Cutting a C₂₀H₁₆ dication with three hexagons into fragments: lower bounds in the Hubbard model

The neutral parent is C₂₀H₁₆, with the SMILES C=Cc1cccc2ccc(C=Cc3ccccc3)cc12. Its 20 carbons, numbered in that order, have one π orbital each, and the 22 bonds are 1–2–…–18, 19–20, 3–20, 7–20, 10–19 and 13–18. The Hamiltonian is H = −t Σ hᵢⱼ + U Σ nᵢ↑nᵢ↓, where hᵢⱼ = Σσ (c†ᵢσ cⱼσ + h.c.) hops along a bond. Here t = 1 and U = 12, so energies are in units of t.

We bound E₀, the lowest energy of this finite lattice model with 18 π electrons, using interacting pieces of at most six atoms.

Bounds are rounded outwards (lower ones down, upper ones up, after a tiny safety margin that can shift even round values). Gaps and percentages come from the printed numbers.

From above, the best determinant found, with Sᶻ = 1, gives −5.997 and a matrix-product state of bond dimension 300 gives E₀ ≤ −8.574, with a hopping energy of −12.5. For a lower bound, put xᵢ = nᵢ − 1 and qᵢ = xᵢ²/2. Since Σxᵢ = −2, the on-site terms equal 12Σqᵢ − 12, and any multiple μ(Σxᵢ + 2) can be subtracted. If H is cut into pieces, E₀ is at least the sum of their lowest eigenvalues, each taken over all electron numbers N and spins S (Anderson's bound).

Start with the bonds. Each term is shared equally among those of the 22 pieces that contain it. Here μ = −5.4, which leaves a constant of −1.2. Like pieces share a row.

piece | how many | N, S | energy ≥
−h₁₂ + 12q₁ + 6q₂ + 5.4x₁ + 2.7x₂ | 1 | 1, 1/2 | −0.562
−h₂₃ + 6q₂ + 4q₃ + 2.7x₂ + 1.8x₃ | 11 | 1, 1/2 | −0.752
−h₃,₂₀ + 4(q₃ + q₂₀) + 1.8(x₃ + x₂₀) | 2 | 2, 0 | −0.829
−h₄₅ + 6(q₄ + q₅) + 2.7(x₄ + x₅) | 8 | 1, 1/2 | −0.701

So E₀ ≥ −1.2 − 0.562 − 11×0.752 − 2×0.829 − 8×0.701 = −17.300. The pieces' ground states disagree: ⟨q₃⟩ is 0.073 in {3, 20} but 0.262 in {3, 4} (the symmetry-averaged trial state has 0.090). Moving a little of a term to the piece where it contributes the higher energy raises the sum.

The next table tunes the shares, then adds a free-electron piece that spans the whole graph (its minimum is −Σ|one-electron levels|), and then lets overlapping pieces trade terms Sᵢ·Sⱼ, xᵢxⱼ and longer hops that cancel in the sum. Each entry has its own tuned μ. A piece that lies inside a larger one is dropped. A linking piece is a bond that those rings miss, with its neighbours if that makes at most six.

pieces | how many | atoms in each | equal | tuned | free piece | trades | gap/hopping energy | seconds
bonds | 22 | 2 | −16.42 | −16.34 | −16.13 | −16.13 | 60% | 3.9
stars (an atom and its neighbours) | 19 | 3–4 | −11.76 | −10.71 | −10.71 | −10.69 | 17% | 7.5
connected triples | 29 | 3 | −12.56 | −11.72 | −11.72 | −11.69 | 25% | 12
hexagons with linking pieces | 7 | 4–6 | −10.36 | −9.59 | −9.59 | −9.53 | 7.6% | 28
connected sets of four | 43 | 4 | −11.97 | −10.33 | −10.33 | −10.23 | 13% | 96
bonds with all their neighbours | 21 | 4–6 | −11.36 | −9.98 | −9.98 | −9.85 | 10% | 68

For the hexagons with linking pieces, the three steps remove 43%, 0% and 3% of the equal shares' gap.

Here is a whole certificate on the hexagons with linking pieces, with the shares from the column “tuned” rounded. Here μ = −4.3, which leaves a constant of −3.4. A piece's slack is its mean in the trial state less its bound.

piece | copies | N, S | energy ≥ | slack
−(h₁₂ + h₂₃) − 0.4h₃₄ − 0.5h₃,₂₀ + 12(q₁ + q₂) + 7.4q₃ + 2.6q₄ + 2.2q₂₀ + 4.3(x₁ + x₂) + 2.6x₃ + 0.8(x₄ + x₂₀) | 1 | 5, 1/2 | −0.796 | 0.151
−0.6h₃₄ − 0.5h₃,₂₀ − (h₄₅ + h₅₆ + h₆₇) − 0.4h₇,₂₀ + 4.6q₃ + 9.4q₄ + 12(q₅ + q₆) + 6q₇ + 3.1q₂₀ + 1.7x₃ + 3.5x₄ + 4.3(x₅ + x₆) + 2.3x₇ + x₂₀ | 1 | 5, 1/2 | −1.324 | 0.199
−(h₇₈ + h₈₉ + h₁₉,₂₀) − 0.6(h₇,₂₀ + h₁₀,₁₉) − 0.7h₉,₁₀ + 6q₇ + 12q₈ + 10.5q₉ + 4.5q₁₀ + 10.2q₁₉ + 6.7q₂₀ + 2x₇ + 4.3x₈ + 3.8x₉ + 1.5x₁₀ + 3.7x₁₉ + 2.5x₂₀ | 1 | 6, 0 | −1.467 | 0.324
−0.3(h₉,₁₀ + h₁₁,₁₂) − 0.8h₁₀,₁₁ − 0.4h₁₀,₁₉ + 1.5q₉ + 6.3q₁₀ + 6.6q₁₁ + 1.6q₁₂ + 1.8q₁₉ + 0.5(x₉ + x₁₂) + 2.3x₁₀ + 2.4x₁₁ + 0.6x₁₉ | 1 | 5, 1/2 | −0.557 | 0.148
−0.2(h₁₀,₁₁ + h₁₂,₁₃) − 0.3h₁₁,₁₂ + 1.2q₁₀ + 3.2q₁₁ + 3.1q₁₂ + q₁₃ + 0.5x₁₀ + 1.1(x₁₁ + x₁₂) + 0.4x₁₃ | 1 | 4, 0 | −0.209 | 0.056
−0.4(h₁₁,₁₂ + h₁₃,₁₄ + h₁₃,₁₈) − 0.8h₁₂,₁₃ + 2.2q₁₁ + 7.3q₁₂ + 6.4q₁₃ + 2(q₁₄ + q₁₈) + 0.8x₁₁ + 2.7x₁₂ + 2.2x₁₃ + 0.7(x₁₄ + x₁₈) | 1 | 4, 0 | −0.617 | 0.135
−0.6(h₁₃,₁₄ + h₁₃,₁₈) − (h₁₄,₁₅ + h₁₅,₁₆ + h₁₆,₁₇ + h₁₇,₁₈) + 4.6q₁₃ + 10(q₁₄ + q₁₈) + 12(q₁₅ + q₁₆ + q₁₇) + 1.7x₁₃ + 3.6(x₁₄ + x₁₈) + 4.3(x₁₅ + x₁₆ + x₁₇) | 1 | 6, 0 | −1.278 | 0.061

So E₀ ≥ −3.4 − 0.796 − 1.324 − 1.467 − 0.557 − 0.209 − 0.617 − 1.278 = −9.648. The slacks add up to 1.074, which is this certificate's gap, and 30% of that lies in the piece on {7, 8, 9, 10, 19, 20}. The best entry in the table of all the cuts gives −9.53 ≤ E₀ ≤ −8.574.